A decomino in the magnetic field B = 2

· ■ · ·
■ ■ ■ ·
■ ■ ■ ■
■ ■ · ·

These unit squares have the origin at the picture's lower left corner. Bound the lowest eigenvalue λ₁ of the continuum (−i∇ − A)², with curl A = B and hard walls.

Bounds, including that on |A|, are rounded outwards (lower ones down, upper ones up). Percentages come from the printed bounds.

The flux is 2×10/2π = 3.18 quanta. Take A = B(−0.5y + 0.8, 0.5x − 0.8).

hull corner | A/B | squared
(0, 3) | (−0.7, −0.8) | 1.13
(0, 0) | (0.8, −0.8) | 1.28
(2, 0) | (0.8, 0.2) | 0.68
(4, 1) | (0.3, 1.2) | 1.53
(4, 2) | (−0.2, 1.2) | 1.48
(2, 4) | (−1.2, 0.2) | 1.48
(1, 4) | (−1.2, −0.3) | 1.53

So |A| ≤ 1.24B, and by the triangle inequality no √λₙ moves faster than 1.24 per unit of B. If the bound so carried for level n exceeds Ritz value n − 1, Lehmann–Goerisch restores tight lower bounds below n. Each step thus spends at least one level. At B = 0, where Lehmann–Goerisch starts the chain from Liu's bound on a higher level, 2.5598 ≤ λ₁ ≤ 2.5602. Each row carries one bound to the next field, checks it against the Ritz value below it, and encloses λ₁ there.

at the old B | new B | carried bound | Ritz | λ₁
λ₂₅ ≥ 40.99 | 0.02 | (√40.99 − 0.0248)² ≥ 40.67 | λ₂₄ ≤ 40.14 | 2.559 to 2.561
λ₂₄ ≥ 39.52 | 0.06 | (√39.52 − 0.0496)² ≥ 38.89 | λ₂₃ ≤ 38.29 | 2.560 to 2.561
λ₂₂ ≥ 37.16 | 0.14 | (√37.16 − 0.0992)² ≥ 35.96 | λ₂₁ ≤ 35.17 | 2.562 to 2.563
λ₂₁ ≥ 34.93 | 0.2 | (√34.93 − 0.0744)² ≥ 34.05 | λ₂₀ ≤ 33.63 | 2.564 to 2.566
λ₂₀ ≥ 33.30 | 0.26 | (√33.30 − 0.0744)² ≥ 32.44 | λ₁₉ ≤ 31.93 | 2.568 to 2.569
λ₁₉ ≥ 31.65 | 0.36 | (√31.65 − 0.124)² ≥ 30.27 | λ₁₈ ≤ 29.76 | 2.575 to 2.577
λ₁₈ ≥ 29.60 | 0.42 | (√29.60 − 0.0744)² ≥ 28.79 | λ₁₇ ≤ 28.35 | 2.581 to 2.582
λ₁₆ ≥ 27.70 | 0.52 | (√27.70 − 0.124)² ≥ 26.41 | λ₁₅ ≤ 26.16 | 2.592 to 2.594
λ₁₅ ≥ 25.95 | 0.66 | (√25.95 − 0.1736)² ≥ 24.21 | λ₁₄ ≤ 23.98 | 2.613 to 2.614
λ₁₄ ≥ 23.78 | 0.68 | (√23.78 − 0.0248)² ≥ 23.53 | λ₁₃ ≤ 23.21 | 2.616 to 2.617
λ₁₃ ≥ 23.07 | 0.88 | (√23.07 − 0.248)² ≥ 20.74 | λ₁₂ ≤ 20.67 | 2.654 to 2.655
λ₁₂ ≥ 20.53 | 0.92 | (√20.53 − 0.0496)² ≥ 20.08 | λ₁₁ ≤ 19.82 | 2.663 to 2.664
λ₁₁ ≥ 19.73 | 1.04 | (√19.73 − 0.1488)² ≥ 18.43 | λ₁₀ ≤ 18.24 | 2.691 to 2.693
λ₁₀ ≥ 18.19 | 1.26 | (√18.19 − 0.2728)² ≥ 15.93 | λ₉ ≤ 15.78 | 2.752 to 2.754
λ₈ ≥ 15.27 | 1.46 | (√15.27 − 0.248)² ≥ 13.39 | λ₇ ≤ 13.19 | 2.817 to 2.819
λ₇ ≥ 13.13 | 1.5 | (√13.13 − 0.0496)² ≥ 12.77 | λ₆ ≤ 12.67 | 2.831 to 2.833
λ₆ ≥ 12.59 | 1.72 | (√12.59 − 0.2728)² ≥ 10.72 | λ₅ ≤ 10.51 | 2.915 to 2.917
λ₅ ≥ 10.45 | 1.84 | (√10.45 − 0.1488)² ≥ 9.510 | λ₄ ≤ 9.266 | 2.965 to 2.967
λ₄ ≥ 9.223 | 2 | (√9.223 − 0.1984)² ≥ 8.057 | λ₃ ≤ 7.111 | 3.03744 to 3.03788

After 19 steps with 1621 quintic functions (13 s), 3.03744 ≤ λ₁ ≤ 3.03788, a width of 0.092% of the magnetic shift, which is about 3.03788 − 2.5598 = 0.47808. Also 4.884 ≤ λ₂ ≤ 4.886 and 7.106 ≤ λ₃ ≤ 7.111. The Landau bound λ₁ ≥ B reaches 66% of λ₁, and the diamagnetic bound, which is the field-free 2.5598, reaches 84%. Uncertified, the field-free state has the position covariance C ≈ [0.279, 0.059; 0.059, 0.286], so its shift B² det C/tr C ≈ 0.540 in the best linear gauge is 1.13 times the true one.